Density-matrix bounds for the phosphinomethyl anion (H₂CPH₂⁻) as it twists about C–P, (6e, 6o)

The model geometry is C1, with these bond lengths in Å: C–P 1.74; C–H1 1.09; C–H2 1.10; P–H3 1.45; P–H4 1.49. Angles: H1–C–P 113°, H2–C–P 122°, H3–P–C 105°, H4–P–C 113°. Dihedrals: H1–C–P–H3 −160°, H2–C–P–H3 58°, H4–P–C–H1 106°. From there the two halves turn rigidly about C–P, until the dihedral H1–C–P–H3 is θ = 0°, 30°, 60°, 90°, 120°, 150° and 180°. At each point H is the Coulomb Hamiltonian of 6 electrons in the 6 natural orbitals of a singlet CASSCF/cc-pVDZ solution, with 10 inner orbitals kept full. This finite model is defined by its integrals in double precision, and its lower bounds say nothing about the continuum.

Orbitals at 150° (main atomic weights):
1: σ(C–P); P 3p 42%, C 2p 29%
2: σ(C–P, P–H); P 3p 35%, H3 1s 22%, C 2p 20%
3: σ(P–H); P 3p 36%, H4 1s 33%
4: σ*(P–H4); P 3p 32%, H4 1s 32%, C 2p 15%
5: σ*(P–H3); P 3p 44%, H3 1s 43%
6: σ*(C–P); P 3p 41%, C 2p 16%, C 2s 15%, non-valence 18%

E(θ) is H's lowest singlet eigenvalue, in millihartree (mEh) from −380.825 hartree. The correlation energy will mean its depth below the restricted Hartree–Fock solution of H that is reached from Φ, the closed-shell determinant of these orbitals with most weight in that state. How do the lower bounds hold up along this path, and do MP2 or coupled cluster fall below them?

Energy bounds are rounded outwards (lower ones down, upper ones up), and MP2, CCSD and CCSD(T) energies towards E. The bounds' gaps, and the percentages that follow, come from the printed numbers.

⟨H⟩ is linear in the one- and two-electron density matrices (the moments), so its minimum under conditions that every state obeys is a lower bound, here certified in interval arithmetic. The minimizing moments are called the optimum. With annihilators a, occupations n = a†a and their total N, ⟨B†B⟩ ≥ 0 for any linear combination B of monomials aa (D), a†a† (Q) or a†a (G). For aaa (T1) or a†aa (T2), the three-electron terms cancel in ⟨B†B + BB†⟩ ≥ 0. The moments are spin-invariant, and obey the sum rules ⟨X(N − 6)⟩ = ⟨XS_z⟩ = 0 for X = 1 or a†a.

Full CI gives the trial state Ψ, which is numerically exact, so the gaps below are the lower bounds' own slack.
θ | natural occupations | weight of Φ | correlation energy | E ≤
0° | 1.99 1.98 1.97 0.03 0.02 0.01 | 0.97 | 42.0 | −46.399
30° | 1.99 1.98 1.97 0.03 0.02 0.01 | 0.97 | 42.0 | −49.904
60° | 1.99 1.98 1.97 0.03 0.02 0.01 | 0.97 | 42.4 | −43.573
90° | 1.99 1.98 1.97 0.03 0.02 0.01 | 0.97 | 42.8 | −32.853
120° | 1.98 1.98 1.97 0.03 0.02 0.01 | 0.97 | 42.9 | −31.183
150° | 1.98 1.98 1.97 0.03 0.02 0.01 | 0.97 | 42.6 | −42.643
180° | 1.98 1.98 1.98 0.03 0.02 0.01 | 0.97 | 42.3 | −54.346

Lower bounds, with each gap as a share of the correlation energy:
θ | DQ | DQG | DQG+T1 | DQG+T1+T2
0° | −77.9 (75%) | −48.101 (4.1%) | −46.556 (0.37%) | −46.404 (0.012%)
30° | −81.9 (76%) | −51.657 (4.2%) | −50.091 (0.45%) | −49.910 (0.014%)
60° | −75.9 (76%) | −45.62 (4.8%) | −43.786 (0.50%) | −43.581 (0.019%)
90° | −64.8 (75%) | −35.23 (5.6%) | −33.080 (0.53%) | −32.861 (0.019%)
120° | −62.4 (73%) | −33.64 (5.7%) | −31.415 (0.54%) | −31.191 (0.019%)
150° | −73.5 (72%) | −44.91 (5.3%) | −42.862 (0.51%) | −42.651 (0.019%)
180° | −85.8 (74%) | −56.250 (4.5%) | −54.542 (0.46%) | −54.353 (0.017%)
mean seconds | 0.2 | 0.3 | 0.5 | 2.7

Next is the DQG optimum, uncertified. An eigenvalue is the least value of a condition's mean square over B with coefficients of norm 1 (– if above −10⁻⁵).
θ | DQG gap | largest difference from Ψ's occupations | T1 eigenvalue | T2 eigenvalue | gap closed by T1
0° | 1.702 | 0.0021 | −0.0024 | −0.0037 | 91%
30° | 1.753 | 0.0019 | −0.0025 | −0.0038 | 89%
60° | 2.047 | 0.0018 | −0.0028 | −0.0040 | 90%
90° | 2.377 | 0.0019 | −0.0028 | −0.0039 | 90%
120° | 2.457 | 0.0020 | −0.0026 | −0.0037 | 91%
150° | 2.267 | 0.0021 | −0.0026 | −0.0036 | 90%
180° | 1.904 | 0.0021 | −0.0025 | −0.0035 | 90%

At 120°, where the DQG gap is largest in mEh, Ψ has the leading weights |222000⟩ 0.969, |220200⟩ 0.0059, |202020⟩ 0.0032 (digits are occupations of that point's natural orbitals, in order). The DQG optimum violates T1, for example on orbitals 1 [σ(C–P)], 2, 3 [σ(P–H)] and 5 [σ*(P–H3)]. Take B₁ = a₅↑a₃↑a₁↑ and B₂ = a₅↑a₂↑a₁↑ (braces are anticommutators).
rounded mean of | Ψ | DQG
{B₁†, B₁} = n₁↑n₃↑n₅↑ + (1−n₁↑)(1−n₃↑)(1−n₅↑) = 1 − n₁↑ − n₃↑ − n₅↑ + n₁↑n₃↑ + n₁↑n₅↑ + n₃↑n₅↑ | 0.0058 | 0.0046
{B₂†, B₂} = n₁↑n₂↑n₅↑ + (1−n₁↑)(1−n₂↑)(1−n₅↑) | 0.0036 | 0.0025
{B₁†, B₂} = [n₁↑n₅↑ − (1−n₁↑)(1−n₅↑)]a†₃↑a₂↑ = −(1 − n₁↑ − n₅↑)a†₃↑a₂↑ | −0.0043 | −0.0040
In the last column the cross term's size exceeds the Cauchy–Schwarz limit √(0.0046×0.0025) = 0.0034. For B = B₁ + B₂, ⟨B†B + BB†⟩ = 0.0046 + 0.0025 − 2×0.0040 = −0.0009, against 0.0008 in Ψ. Alone, this 2×2 block gives E ≥ −33.58, closing 2.4% of the gap.

That optimum also violates T2, for example on orbitals 1 [σ(C–P)], 4 [σ*(P–H4)], 5 [σ*(P–H3)] and 6 [σ*(C–P)]. Take B₁ = a†₆↓a₅↑a₁↑, B₂ = a†₄↓a₅↑a₁↑ and B₃ = a†₅↓a₅↑a₁↑.
rounded mean of | Ψ | DQG
{B₁†, B₁} = n₁↑n₅↑(1−n₆↓) + (1−n₁↑)(1−n₅↑)n₆↓ = n₆↓ + n₁↑n₅↑ − n₁↑n₆↓ − n₅↑n₆↓ | 0.01166 | 0.01016
{B₂†, B₂} = n₁↑(1−n₄↓)n₅↑ + (1−n₁↑)n₄↓(1−n₅↑) | 0.01030 | 0.00900
{B₃†, B₃} = n₁↑n₅↑(1−n₅↓) + (1−n₁↑)(1−n₅↑)n₅↓ | 0.00204 | 0.00115
{B₁†, B₂} = −[n₁↑n₅↑ − (1−n₁↑)(1−n₅↑)]a†₄↓a₆↓ = (1 − n₁↑ − n₅↑)a†₄↓a₆↓ | 0.00136 | 0.00156
{B₁†, B₃} = −[n₁↑n₅↑ − (1−n₁↑)(1−n₅↑)]a†₅↓a₆↓ = (1 − n₁↑ − n₅↑)a†₅↓a₆↓ | 0.00324 | 0.00323
{B₂†, B₃} = −[n₁↑n₅↑ − (1−n₁↑)(1−n₅↑)]a†₅↓a₄↓ = (1 − n₁↑ − n₅↑)a†₅↓a₄↓ | 0.00293 | 0.00301
For B = B₁ + B₂ − 3B₃, the last column gives ⟨B†B + BB†⟩ = 0.01016 + 0.00900 + 9×0.00115 + 2×0.00156 − 6×0.00323 − 6×0.00301 = −0.00481, against 0.00602 in Ψ. Alone, this 3×3 block gives E ≥ −33.59, closing 2.0% of the gap.

At 150°, Ψ has the leading weights |222000⟩ 0.969, |211020⟩ 0.0040, |220020⟩ 0.0033. The DQG optimum violates T2, for example on orbitals 3 [σ(P–H)], 4 [σ*(P–H4)] and 5 [σ*(P–H3)]. Take B₁ = a†₄↓a₅↑a₃↓ and B₂ = a†₅↓a₅↑a₃↓.
rounded mean of | Ψ | DQG
{B₁†, B₁} = n₃↓(1−n₄↓)n₅↑ + (1−n₃↓)n₄↓(1−n₅↑) = n₄↓ − n₃↓n₄↓ + n₃↓n₅↑ − n₄↓n₅↑ | 0.0099 | 0.0084
{B₂†, B₂} = n₃↓n₅↑(1−n₅↓) + (1−n₃↓)(1−n₅↑)n₅↓ | 0.0008 | 0.0004
{B₁†, B₂} = −[n₃↓n₅↑ − (1−n₃↓)(1−n₅↑)]a†₅↓a₄↓ = (1 − n₃↓ − n₅↑)a†₅↓a₄↓ | −0.0022 | −0.0027
In the last column the cross term's size exceeds the Cauchy–Schwarz limit √(0.0084×0.0004) = 0.0018. For B = B₁ + 3B₂, ⟨B†B + BB†⟩ = 0.0084 + 9×0.0004 − 6×0.0027 = −0.0042, against 0.0039 in Ψ. Alone, this 2×2 block gives E ≥ −44.84, closing 3.1% of the gap.

That optimum also violates T1, for example on orbitals 3 [σ(P–H)], 4 [σ*(P–H4)], 5 [σ*(P–H3)] and 6 [σ*(C–P)]. Take B₁ = a₅↓a₅↑a₃↑, B₂ = a₆↑a₅↓a₃↑ and B₃ = a₅↓a₄↑a₃↑.
rounded mean of | Ψ | DQG
{B₁†, B₁} = n₃↑n₅↑n₅↓ + (1−n₃↑)(1−n₅↑)(1−n₅↓) = 1 − n₃↑ − n₅↑ − n₅↓ + n₃↑n₅↑ + n₃↑n₅↓ + n₅↑n₅↓ | 0.01089 | 0.00929
{B₂†, B₂} = n₃↑n₅↓n₆↑ + (1−n₃↑)(1−n₅↓)(1−n₆↑) | 0.00546 | 0.00437
{B₃†, B₃} = n₃↑n₄↑n₅↓ + (1−n₃↑)(1−n₄↑)(1−n₅↓) | 0.00172 | 0.00122
{B₁†, B₂} = −[n₃↑n₅↓ − (1−n₃↑)(1−n₅↓)]a†₅↑a₆↑ = (1 − n₃↑ − n₅↓)a†₅↑a₆↑ | 0.00117 | 0.00098
{B₁†, B₃} = [n₃↑n₅↓ − (1−n₃↑)(1−n₅↓)]a†₅↑a₄↑ = −(1 − n₃↑ − n₅↓)a†₅↑a₄↑ | 0.00216 | 0.00274
{B₂†, B₃} = −[n₃↑n₅↓ − (1−n₃↑)(1−n₅↓)]a†₆↑a₄↑ = (1 − n₃↑ − n₅↓)a†₆↑a₄↑ | −0.00219 | −0.00218
For B = B₁ − B₂ − 2B₃, the last column gives ⟨B†B + BB†⟩ = 0.00929 + 0.00437 + 4×0.00122 − 2×0.00098 − 4×0.00274 − 4×0.00218 = −0.00310, against 0.00349 in Ψ. Alone, this 3×3 block gives E ≥ −44.85, closing 2.6% of the gap.

At 180°, Ψ has the leading weights |222000⟩ 0.970, |211020⟩ 0.0033, |220200⟩ 0.0033. The DQG optimum violates T1, for example on orbitals 1 [σ(C–P, P–H4)], 2 [σ(C–P, P–H3)], 3 [σ(P–H)], 4 [σ*(P–H4)] and 5 [σ*(P–H3)]. Take B₁ = a₅↑a₃↑a₁↑, B₂ = a₅↑a₂↑a₁↑ and B₃ = a₄↑a₃↑a₁↑.
rounded mean of | Ψ | DQG
{B₁†, B₁} = n₁↑n₃↑n₅↑ + (1−n₁↑)(1−n₃↑)(1−n₅↑) = 1 − n₁↑ − n₃↑ − n₅↑ + n₁↑n₃↑ + n₁↑n₅↑ + n₃↑n₅↑ | 0.00493 | 0.00424
{B₂†, B₂} = n₁↑n₂↑n₅↑ + (1−n₁↑)(1−n₂↑)(1−n₅↑) | 0.00462 | 0.00409
{B₃†, B₃} = n₁↑n₃↑n₄↑ + (1−n₁↑)(1−n₃↑)(1−n₄↑) | 0.00320 | 0.00217
{B₁†, B₂} = [n₁↑n₅↑ − (1−n₁↑)(1−n₅↑)]a†₃↑a₂↑ = −(1 − n₁↑ − n₅↑)a†₃↑a₂↑ | 0.00428 | 0.00399
{B₁†, B₃} = [n₁↑n₃↑ − (1−n₁↑)(1−n₃↑)]a†₅↑a₄↑ = −(1 − n₁↑ − n₃↑)a†₅↑a₄↑ | 0.00082 | 0.00067
{B₂†, B₃} = [n₁↑ + (1−n₁↑)]a†₂↑a†₅↑a₄↑a₃↑ = a†₂↑a†₅↑a₄↑a₃↑ | 0.00226 | 0.00239
For B = 2B₁ − 3B₂ + 2B₃, the last column gives ⟨B†B + BB†⟩ = 4×0.00424 + 9×0.00409 + 4×0.00217 − 12×0.00399 + 8×0.00067 − 12×0.00239 = −0.00875, against 0.00218 in Ψ. Alone, this 3×3 block, the better of two tried, gives E ≥ −56.209, closing 2.2% of the gap.

MP2, CCSD (iterated from the CISD amplitudes) and CCSD(T) are floating-point values for the same H, on the restricted Hartree–Fock solution that Φ relaxes to.
θ | HOMO–LUMO gap (hartree) | MP2 | CCSD | CCSD(T)
0° | 0.96 | −31.9 | −46.354 | −46.384
30° | 0.94 | −35.4 | −49.849 | −49.886
60° | 0.91 | −28.9 | −43.518 | −43.556
90° | 0.90 | −17.9 | −32.801 | −32.837
120° | 0.90 | −16.2 | −31.127 | −31.165
150° | 0.90 | −27.8 | −42.583 | −42.624
180° | 0.91 | −39.6 | −54.281 | −54.325
All the values shown lie above the upper bounds, and so above E.

One point's lower bound and another's upper bound enclose E(120°) − E(180°), which the trial energies put at 23.163.
conditions | at least | at most | width over that
DQG | −33.64 − (−54.346) = 20.706 | −31.183 − (−56.250) = 25.067 | 19%
DQG+T1 | −31.415 − (−54.346) = 22.931 | −31.183 − (−54.542) = 23.359 | 1.8%
DQG+T1+T2 | −31.191 − (−54.346) = 23.155 | −31.183 − (−54.353) = 23.17 | 0.065%
DQG proves that 180° is the lowest of these points in this orbital space, whereas DQ cannot rule out 0°, 30°, 60°, 90°, 120° or 150°.